One electron on the bare nuclei of CClNO₃ (SMILES O=C(Cl)[N+](=O)[O-])

The 6 nuclei of CClNO₃ are fixed by this idealized Z-matrix, in bohr and degrees:
O1
C2 O1 2.35
Cl3 C2 3.35 O1 121
N4 C2 2.85 O1 124 Cl3 180
O5 N4 2.35 C2 118 O1 180
O6 N4 2.35 C2 117 O1 0
One nonrelativistic electron in ℝ³ has H = −½Δ − Σ Zᵢ/rᵢ in atomic units. We enclose the deepest levels of this ion, CClNO₃⁵³⁺.

Bounds are rounded outwards (lower ones down, upper ones up). Percentages come from the printed numbers.

Near a nucleus Z, the other 5 attract by Φ + U₁ + U₂ + …, where the multipole Uₗ has the angular mean square (Mₗrˡ)²/(2l+1), so M₁ is the field. Its 1s level should be near e = −Z²/2 − Φ. Distances are shown rounded, but all sums use them unrounded.
Cl3: Φ = 8/4.99 + 6/3.35 + 7/5.24 + 8/5.45 + 8/7.40 ≈ 7.280, so e ≈ −151.780. The fields, 0.53 from C2, 0.32 from O1, 0.27 from O5, 0.26 from N4 and 1 more, combine to M₁ = 1.37; M₂ = 0.264 and M₃ = 0.058.

Cutting space into disjoint balls and their exterior, with Neumann conditions, lowers every level. For a nucleus alone in a ball of radius d, the slopes of hydrogen's regular s and p solutions at Zd give floors, in units of Z²: Cl (d = 0.9) has its first two levels above −0.501×289 and −0.126×289; O (d = 0.6) has no level under −0.509×64; N (d = 0.6) has no level under −0.522×49; C (d = 0.7) has no level under −0.522×36. In Cl3's ball the others attract by at most Σ Z/(distance − 0.9) ≈ 8/4.09 + 6/2.45 + 7/4.34 + 8/4.55 + 8/6.50, which rounds up to 9.1. The exterior's potential is harmonic, so it is lowest on some ball's surface. For each ball, here are that attraction, the floors under its first two levels, and the floor under the potential on its surface.
ball | others | first | second | surface
O1 | 12.2 | −44.8 | – | −25.6
C2 | 18.8 | −37.6 | – | −27.4
Cl3 | 9.1 | −153.9 | −45.6 | −28.0
N4 | 17.5 | −43.1 | – | −29.2
O5 | 12.7 | −45.3 | – | −26.1
O6 | 12.1 | −44.7 | – | −25.5
So at most one level lies under ρ = −45.6, set by Cl3's second level, and the ground energy is at least −153.9, against −1458 for the united atom. The balls tried give no ρ a full hartree above the 1s levels of C, N and O, so those aren't enclosed.

With that count, Temple's lower bound lies about σ²/(−45.6 − e) under the energy of a trial function with variance σ². A plain 1s has σ² ≈ M₁²/Z² + 9M₂²/2Z⁴ + 45M₃²/Z⁶. The factor 1 + Σ Uₗ(1/(lZ²) + r/((l+1)Z)), over l ≤ L, cancels those multipoles and gains about 9M₁²/4Z⁴ + 15M₂²/2Z⁶ + 525M₃²/8Z⁸.
Cl3: σ² ≈ 1.37²/289 + 0.264²/18560 + 0.058²/536390 ≈ 0.0065, and with every remainder bounded it is at most 0.0065, costing 0.0065/106 = 6.1×10⁻⁵. Polarizing gains 5.1×10⁻⁵ + 2.2×10⁻⁸ + 3.2×10⁻¹¹, and leaves σ² ≤ 4.2×10⁻⁶, 2.6×10⁻⁸, 1.9×10⁻⁸ for L = 1, 2, 3.

Temple's and Ritz's bounds take 70 ms of interval arithmetic. The table has the level's enclosure without polarization, its widths before rounding as L grows, and the best enclosure.
level | near | L=0 | widths at L=1, 2, 3 | best | width/Φ
1 | Cl3 | [−151.780557, −151.780494] | 4×10⁻⁸, 2×10⁻¹⁰, 2×10⁻¹⁰ | [−151.780545123, −151.780545122] | 1×10⁻⁸%

To more digits Cl3's e is in [−151.7804947, −151.7804946], so level 1 lies between 5.04×10⁻⁵ and 5.06×10⁻⁵ below it. The balls' −153.9 was 1.4% too low.